The best shape of cluster for the Hubbard model on the Kekulé honeycomb lattice at n = 2/3

Spin-½ electrons move on an infinite two-dimensional lattice with sites A, B, C, D, E and F in each cell. Each cell's bonds, with the far end's cell offset in brackets, are of two types:
  α (in hexagons): A–B, A–F, B–C, C–D, D–E, E–F, with t = 1
  β (between hexagons): A–D(1,0), B–E(0,1), F–C(1,−1), with t = 0.5
Each site has three bonds.

  H = −Σ_bonds t T_ij + Σ_sites U d_i,

with T_ij = Σ_σ (c†_iσ c_jσ + h.c.), n_i = n_i↑ + n_i↓ and d_i = n_i↑ n_i↓. Here U = 12. There are n = 2/3 electrons per site, or 4 per cell, and e is the ground-state energy per site.

Which of these clusters of five sites gives the highest lower bound on e? Sites are named by position, so B10 is site B of cell (1,0).
  (a) A01 B01 F01 E02 C10
  (b) A00 B00 C00 E01 D10
  (c) A00 B00 E01 F01 C10
  (d) A00 B00 C00 D00 D10
  (e) A00 B00 C00 C10 D10
  (f) A00 B00 C00 D00 E01
  (g) A00 B00 C00 D01 E01

Bounds are rounded outwards (lower ones down, upper ones up). Gaps come from the printed numbers.

Averaging a ground state over the lattice's symmetries keeps its energy and gives equivalent terms equal means. All sites are equivalent. So if a cluster operator h has the same total coefficient, for each type of term, as one cell of H − μ Σ n_i, then 6e − 4μ = ⟨h⟩, which is at least the lowest level λ of h over all sectors of particle number and Sᶻ. Each bound has its own best μ, and a cluster's means refer to a mixture of the lowest states of h with the right density. A cell has six α bonds and three β bonds, so with the sites numbered as listed, equal weights are:
cluster | bonds | shape | weight of a bond (α, β) | of a site
(a) | α 12 13, β 24 35 | path | 3, 3/2 | 6/5
(b) | α 12 23, β 15 24 | tree | 3, 3/2 | 6/5
(c) | α 12 34, β 23 45 | path | 3, 3/2 | 6/5
(d) | α 12 23 34, β 15 | path | 2, 3 | 6/5
(e) | α 12 23 45, β 15 | path | 2, 3 | 6/5
(f) | α 12 23 34, β 25 | tree | 2, 3 | 6/5
(g) | α 12 23 45, β 25 | tree | 2, 3 | 6/5

Upper bounds come from trial states. Uncorrelated sites, filled at random so as to minimize just the on-site terms, have energy 0. A Hartree–Fock state in a doubled cell (local spins up to 0.33, hardly any net spin) gives e ≤ −0.5768. Separate strips holding 8/9 of the bonds, in matrix-product states of bond dimension 120, give e ≤ −0.6876. A gap is the distance from a lower bound to −0.6876, relative to the energy 0.6876 gained over the uncorrelated sites.

Each bound is at its best μ. N lists the particle numbers in one optimal mixture, with uncertified probabilities.
cluster | equal weights | optimized weights | gap | N | seconds
(a) | −1.0284 | −0.9421 | 37% | 3 (0.67), 4 (0.33) | 0.1
(b) | −1.0201 | −0.9111 | 33% | 3 (0.67), 4 (0.33) | 0.2
(c) | −1.0490 | −0.9879 | 44% | 3 (0.67), 4 (0.33) | 0.2
(d) | −0.9514 | −0.9219 | 34% | 3 (0.67), 4 (0.33) | 0.1
(e) | −0.9644 | −0.9429 | 37% | 3 (0.67), 4 (0.33) | 0.2
(f) | −0.9226 | −0.8646 | 26% | 3 (0.67), 4 (0.33) | 0.3
(g) | −0.9463 | −0.9168 | 33% | 3 (0.67), 4 (0.33) | 0.1

Cluster (f) is best either way. Reweighting helps (b) most, by 0.1090.

The weights of (c), at μ = 0.58, round to
  h = −2.71 T_12 − 3.29 T_34 − 1.28 T_23 − 0.22 T_45 + 13.64 d_1 + 18.49 d_2 + 21.59 d_3 + 17.64 d_4 + 0.64 d_5 − 0.6 n_1 − 0.95 n_2 − 1.07 n_3 − 0.79 n_4 − 0.07 n_5.
With 0, 1, 2, … electrons the lowest levels are about 0.00, −4.69, −8.06, −8.248, −8.245, −7.65, −6.70, 6.70, 23.25, 42.31, 65.04. The proved minimum gives e ≥ [−8.2485 + 0.58 × 4]/6 ≥ −0.9881. A separate certificate, not shown, has less rounded coefficients, and its own minimum over all particle numbers gives −0.9879.

The weights of (b), at μ = 0.85, round to
  h = −3.65 T_12 − 2.35 T_23 − 0.48 T_15 − 1.02 T_24 + 20.32 d_1 + 39.28 d_2 + 10.63 d_3 + 1.44 d_4 + 0.33 d_5 − 1.51 n_1 − 2.5 n_2 − 1.04 n_3 − 0.06 n_4 + 0.01 n_5.
The levels are about 0.00, −6.42, −8.76, −8.868, −8.863, −8.59, −7.47, −5.72, 4.07, 24.09, 61.80. The proved minimum gives e ≥ [−8.8685 + 0.85 × 4]/6 ≥ −0.9115. A separate certificate with less rounded coefficients gives −0.9111.

For (f), at μ = 0.77, h is the sum over rows of the coefficient times the average of the operators.
operators | equal share | mean at equal shares (uncertified) | optimized coefficient, rounded
T_ij on α bonds, total −6:
  T_12 | 1/3 | 0.95 | −1.81
  T_23 | 1/3 | 0.72 | −2.95
  T_34 | 1/3 | 0.94 | −1.24
d_i, total 72:
  d_1 | 1/5 | 0.01 | 8.26
  d_2 | 1/5 | 0.03 | 32.68
  d_3 | 1/5 | 0.02 | 20.73
  d_4 | 1/5 | 0.01 | 4.54
  d_5 | 1/5 | 0.003 | 5.79
n_i, total −4.62:
  n_1 | 1/5 | 0.66 | −0.63
  n_2 | 1/5 | 0.65 | −1.9
  n_3 | 1/5 | 0.65 | −1.36
  n_4 | 1/5 | 0.70 | −0.23
  n_5 | 1/5 | 0.68 | −0.5
The terms that leave no choice add −1.5 T_25.
The levels are about 0.00, −5.38, −7.68, −8.268, −8.265, −7.13, −2.43, 3.06, 10.96, 31.05, 62.76. The proved minimum gives e ≥ [−8.2682 + 0.77 × 4]/6 = −0.8647. A separate certificate with less rounded coefficients gives −0.8646. Equal weights let ⟨T_12⟩ exceed ⟨T_23⟩ by 0.23, and the optimum brings both to about 0.82.

The gap 0.1770 of (f) splits among the terms of H by the difference of their uncertified means:
term | coefficient per site | mean in the bound | in the best trial state | part of the gap
T_ij on α bonds | −1 | 0.8162 | 0.7256 | 0.091
T_ij on β bonds | −0.25 | 0.7416 | 0.1853 | 0.139
d_i | 12 | 0.0114 | 0.0070 | −0.053

Two shapes can share H, each adding its own λ. Pairing (f) with (a), (b), (c), (d), (e) or (g) gains nothing at this precision.

Result: −0.8646 ≤ e ≤ −0.6876, a gap of 26%. The lower bound comes from the separate certificate for cluster (f). The best mean-field energy found, −0.5768, is too high by 0.1108 to 0.2878.

With U set to zero, the optimized bounds become (a) −1.4679, (b) −1.4083, (c) −1.5276, (d) −1.4444, (e) −1.4679, (f) −1.3377 and (g) −1.4083, so the lead is unchanged.